Two proposed lower bounds for one electron and charges 3/2 and 1/2 at R = 0.73

In atomic units and in the continuum, h = −∇²/2 − 3/(2r₁) − 1/(2r₂), with the centres fixed 0.73 apart. E is its lowest level.
Test these claims.
(a) By Teller's theorem the total energy, with the repulsion (3/4)/0.73, is at least that of the separated parts, so E ≥ −9/8 − (3/4)/0.73.
(b) Each centre binds the electron by at most its own 1s energy, so E ≥ −9/8 − 1/8.

Final and intermediate bounds are rounded outwards (lower ones down, upper ones up) unless marked otherwise, with their coefficients and those of P rounded in the safe direction. The gap comes from the printed bounds.

1. A bound that holds. Put ξ = (r₁ + r₂)/0.73, η = (r₂ − r₁)/0.73, x = (1 − η)/2 and ψ = (ξ + c)^σ·e^(βη − pξ)P(x), with σ = 1.46/(2p) − 1. Then hψ/ψ + 2p²/0.73² = (GP/P − f)/(2r₁r₂), where y = 1/(ξ + c),
f = σ[2pc + σ + 1 − 2(p(c² − 1) + cσ)y + (σ − 1)(c² − 1)y²] and GP = x(1 − x)(4(p² − β²)P + 4βP′ − P″) + (1 − 2x)((2β − 0.73)P − P′).
By Barta's inequality, P > 0 and GP ≥ P·max f prove that h is at least −2p²/R², with R the distance between the centres. P comes from the power series, and a polynomial is nonnegative on [0, 1] if its coefficients' running sums are.
At p = 0.678, σ = 1.46/1.356 − 1 ≈ 0.076696, and c = 0.96 gives f ≤ 0.1825 − 0.0031y + 0.0056y² ≤ 0.1825 for 0 < y ≤ 1/1.96.
With β = 0.3, P = 1 − 0.313x + 0.208x² has GP − 0.1825P = 0.0005 + 0.0029485x + 0.034839632x² + 0.325301456x³ − 0.307577088x⁴, with running sums 0.0005, 0.0034485, 0.038288132, 0.363589588, 0.0560125.
So E ≥ −2·0.678²/0.73² ≥ −1.7253.

2. A trial state. Take e^(−0.65ξ)Y with Y = 1 + 0.4η + 0.1η². The volume element is (ξ² − η²)dξ dη. So for charges Z₁ and Z₂ and a decay rate w in ξ, ⟨h⟩ = 2⟨w²(ξ² − 1) + (1 − η²)Y′²/Y² − R(Z₁ + Z₂)ξ − R(Z₁ − Z₂)η⟩/(R²⟨ξ² − η²⟩), with separate averages over ξ and η. The weight e^(−1.3ξ) on ξ > 1 gives ⟨ξ⟩ = 23/13 and ⟨ξ²⟩ = 629/169. Also
Y² = 1 + 0.8η + 0.36η² + 0.08η³ + 0.01η⁴ and (1 − η²)Y′² = 0.16 + 0.16η − 0.12η² − 0.16η³ − 0.04η⁴.
The weight Y² has mean 1.122 on |η| < 1, and gives ⟨η⟩ = 424/1683, ⟨η²⟩ = 4271/11781 and ⟨(1 − η²)Y′²/Y²⟩ = 56/561. So
⟨h⟩ ≈ 2(0.65²·2.72189 + 0.0998217 − 1.46·1.76923 − 0.73·0.251931)/(0.73²(3.72189 − 0.362533)), and ⟨h⟩ ≤ −1.6949.

3. The claims.
(a) comes to −2.1523 (rounded up). That's true, as E ≥ −1.7253, but the argument fails. Teller's theorem is about the Thomas–Fermi functional, not the Schrödinger equation.
(b) comes to −1.25, and is false: the trial state lies at least 0.4449 below it. Each 1s energy uses the whole kinetic energy, and h has it only once.

Result: −1.7253 ≤ E ≤ −1.6949. The gap is 1.8% of the trial state's total binding, 1.6949.